Bounds from concavity in the Hubbard model on the square lattice of coupled ladders at n = 1

Spin-½ electrons move on an infinite two-dimensional lattice with sites A and B in each cell. Each cell's bonds, with the far end's cell offset in brackets, are of three types:
  α (in ladders): A–B, with t = 1
  β (in ladders): A–A(0,1), B–B(0,1), with t = 1
  γ (between ladders): B–A(1,0), with t = 0.8
Each site has four bonds.

  H = −Σ_bonds t T_ij + Σ_sites (U/2) q_i²,

with T_ij = Σ_σ (c†_iσ c_jσ + h.c.) and q_i = n_i − 1. Here U = 5. There is n = 1 electron per site, and e is the ground-state energy per site. What do energy bounds at other values of U prove about w = ⟨∂H/∂U⟩ per site, in any ground state at U = 5?

Bounds on e and w are rounded outwards (lower ones down, upper ones up). Gaps come from the printed numbers.

Here w = 0.5⟨q_i²⟩, averaged over equivalent terms. The ground state at U = 5 is a trial state at any other U, so e(U) ≤ e(5) + (U − 5)w. A lower bound at a larger U therefore limits w from below, and one at a smaller U from above.

Lower bounds come from Anderson's argument. In a symmetry-averaged state equivalent terms have equal means, so one cell of H has the same mean as any cluster operator h with the same total coefficient for each type of term. That mean is at least the lowest level of h over all particle numbers. All sites are equivalent. The coefficients are optimized on the sites A00 B00 B01 A10, and then on B01 A10 B10 A11 B11 A12 B12 A21, there with T_ij and S_i·S_j allowed on further pairs (S_i the spin at i), in 3 s a point. Sites are named by position, so B10 is site B of cell (1,0). Upper bounds are from mean-field states or strips in matrix-product states of bond dimension up to 64. The gap between the two is given relative to the energy that the upper bound gains over uncorrelated sites, filled at random so as to minimize just the on-site terms. These have energy 0.

At U = 5, with sites numbered from 1 as listed, the coefficients on four sites round to
  h = −T_12 − 2 T_23 − 0.8 T_24 + 4.03 q_2² + 0.97 q_3².
With 0, 1, 2, … electrons the lowest levels are about 5.00, −0.27, −2.77, −2.834, −2.834, −2.834, −2.77, −0.27, 5.00. The proved minimum gives e ≥ −2.8345/2 ≥ −1.418.

At U = 10, the coefficients on four sites round to
  h = −T_12 − 2 T_23 − 0.8 T_24 + 7.96 q_2² + 2.04 q_3².
The levels are about 10.00, 1.26, −1.71, −1.795, −1.795, −1.795, −1.71, 1.26, 10.00. The proved minimum gives e ≥ −1.7949/2 ≥ −0.898.

The table's other lower bounds, including all those on 8 sites, come from separate certificates that are not shown. Unless stated otherwise, what follows uses the better lower bound in each row.
U | lower bound, 4 sites | lower bound, 8 sites | upper bound | gap
0 | −2.375 | −1.903 | – | –
1.25 | −2.083 | −1.610 | – | –
2.5 | −1.830 | −1.353 | −0.969 | 40%
3.75 | −1.609 | −1.136 | – | –
5 | −1.418 | −0.955 | −0.628 | 52%
7.5 | −1.115 | −0.693 | – | –
10 | −0.898 | −0.527 | −0.361 | 46%
15 | −0.627 | −0.346 | – | –
20 | −0.475 | −0.254 | – | –

The chords from U = 5 are:
  to 0: w ≤ (−0.628 + 1.903)/5 ≤ 0.255
  to 1.25: w ≤ (−0.628 + 1.610)/3.75 ≤ 0.262
  to 2.5: w ≤ (−0.628 + 1.353)/2.5 ≤ 0.290
  to 3.75: w ≤ (−0.628 + 1.136)/1.25 ≤ 0.407
  to 7.5: w ≥ (−0.693 + 0.628)/2.5 ≥ −0.026
  to 10: w ≥ (−0.527 + 0.628)/5 ≥ 0.020
  to 15: w ≥ (−0.346 + 0.628)/10 ≥ 0.028
  to 20: w ≥ (−0.254 + 0.628)/15 ≥ 0.024
So 0.028 ≤ w ≤ 0.255, from U = 15 and 0. The trial state has 0.095 (uncertified). With four sites the range is 0.010 to 0.350. The short chord to 7.5 is not the best, and over so small a step the gap 0.327 amounts to 0.13 in w.

At U = 2.5 the best chords go to 10 and 0: w ≥ (−0.527 + 0.969)/7.5 ≥ 0.058 and w ≤ (−0.969 + 1.903)/2.5 ≤ 0.374, against 0.188 in the trial state.
At U = 10 the best chords go to 20 and 5: w ≥ (−0.254 + 0.361)/10 ≥ 0.010 and w ≤ (−0.361 + 0.955)/5 ≤ 0.119, against 0.031 in the trial state.
These two ranges overlap, so they do not prove that w changes at all. Concavity also fills in the table: e(6.25) is at least the average of −0.955 and −0.693, so at least −0.824, and at most −0.628 + 1.25 × (0.255) ≤ −0.309.